Temple's bound for an excited level of Be₂HeH₃¹²⁺ as a piece of the triangular lattice

Nuclei 1–6, of charges 4, 2, 1, 1, 1, 4, are fixed in the xy plane at (0,0), (1,1), (3,1), (4,0), (4,2) and (5,1), with x in units of 0.25 and y in units of 0.25√3. An electron in ℝ³, at distances r₁, …, r₆ from them, has H = −½Δ − 4/r₁ − 2/r₂ − 1/r₃ − 1/r₄ − 1/r₅ − 4/r₆ in atomic units. We enclose the lowest level E that transforms like z under Cs, about the centroid, from a trial function's mean ⟨H⟩ and variance σ².

Bounds are rounded outwards (lower ones down, upper ones up), and gaps come from the printed numbers. Each basis's ⟨H⟩ and Eckart's numerator are rounded up, and ρ and Eckart's denominator down.

The point group is Cs, and no two sites are equivalent. The distances, which the sums use unrounded, are
site | to 1 | to 2 | to 3 | to 4 | to 5 | to 6 | others' charge/distance, summed
1 | 0 | 0.5 | 0.866 | 1 | 1.32 | 1.32 | 9.93
2 | 0.5 | 0 | 0.5 | 0.866 | 0.866 | 1 | 16.3
3 | 0.866 | 0.5 | 0 | 0.5 | 0.5 | 0.5 | 20.6
4 | 1 | 0.866 | 0.5 | 0 | 0.866 | 0.5 | 17.5
5 | 1.32 | 0.866 | 0.5 | 0.866 | 0 | 0.5 | 16.5
6 | 1.32 | 1 | 0.5 | 0.5 | 0.5 | 0 | 11.0

All trial functions below have E's symmetry. If ρ is at most the next level of that symmetry, then ⟨(H−E)(H−ρ)⟩ ≥ 0, so E ≥ ⟨H⟩ − σ²/(ρ − ⟨H⟩) once ⟨H⟩ < ρ. Birman–Schwinger with N Sturmian shells on each of the 6 sites and a bounded tail certifies these floors under the first three such levels:
N | lowest | second | third | time
2 | −13.5 | −12.8 | −10.5 | 60 ms
4 | −11.1 | −9.00 | −7.23 | 50 ms
6 | −11.0 | −8.62 | −7.11 | 0.1 s
8 | −11.0 | −8.57 | −7.09 | 0.4 s
11 | −10.94 | −8.548 | −7.086 | 3.5 s
So take ρ = −8.55.

Now give each site Gaussians with exponents 0.1×2.5ʲ, j = 0–16 for p, 0–7 for d and 2–5 for f, and keep their combinations of that symmetry; the interval integrals take 40 s. Temple uses the Ritz vector, and Lehmann's bound is Temple's maximized over the basis, which grows in j or in angular momentum, whichever gives the smaller σ². The split is the percentage of σ² within 0.04 of a site, from 0.04 to 0.4, and beyond 0.4 (uncertified).
basis | size | ⟨H⟩ | σ² ≤ | split | Temple | Lehmann | its gap/(−E)
p, j≤4 | 30 | −10.870 | 1.76 | 1/68/31 | −11.63 | −11.56 | 6.3%
p, j≤6 | 42 | −10.899 | 0.603 | 3/52/45 | −11.16 | −11.12 | 2.0%
pd, j≤6 | 126 | −10.9303 | 0.137 | 15/73/12 | −10.988 | −10.986 | 0.51%
pd, j≤8 | 150 | −10.9306 | 0.0333 | 18/34/48 | −10.945 | −10.944 | 0.12%
pdf, j≤8 | 222 | −10.93120 | 0.0104 | 64/25/11 | −10.9356 | −10.9354 | 0.038%
pdf, j≤11 | 240 | −10.931207 | 0.00193 | 8/36/56 | −10.93202 | −10.93193 | 0.0066%
pdf, j≤16 | 270 | −10.931207 | 0.00181 | 2/38/60 | −10.93197 | −10.93187 | 0.0061%
In the last row Temple's bound is 0.00181/2.38 ≈ 0.00076 under ⟨H⟩, and beats the Sturmian floor −10.94.

Raising the top exponent from 153 to 2384 divides σ² by 5.4 and lifts Temple's bound by 0.0036, while the unrounded ⟨H⟩ moves by 4×10⁻⁶.

Leaving out some of the 270 functions moves the two unrounded bounds as follows:
left out | ⟨H⟩ rises by | Lehmann falls by
j>8 | 3.6×10⁻⁶ | 0.0035
exponents up to 0.25 | 7.9×10⁻⁶ | 5.4×10⁻⁵
d | 0.0041 | 0.044
f | 0.00060 | 0.0075
those on {1} | 0.0072 | 0.0065
those on {2} | 0.0016 | 0.011
those on {3} | 0.0010 | 0.022
those on {4} | 0.00035 | 0.0071
those on {5} | 0.00018 | 0.0033
those on {6} | 0.0070 | 0.0090

The second level's floor from N = 2, −12.8, is under E itself and can't serve as ρ. With ρ = −9 from N = 4, Temple's last gap would be 0.00094 in place of 0.00076. Lehmann's method with two levels under ρ = −7.09 gives E ≥ −10.93162. Its floor for the second level of this symmetry, with the second Ritz value, puts that level in [−8.54214, −8.54117], which is [2.3890, 2.3905] above E. By Eckart's inequality, at most (⟨H⟩ − E)/(ρ − E) ≤ 0.00042/2.38 ≤ 0.00018 of the last Ritz vector's squared norm lies outside the true state. Altogether −10.93162 ≤ E ≤ −10.931207.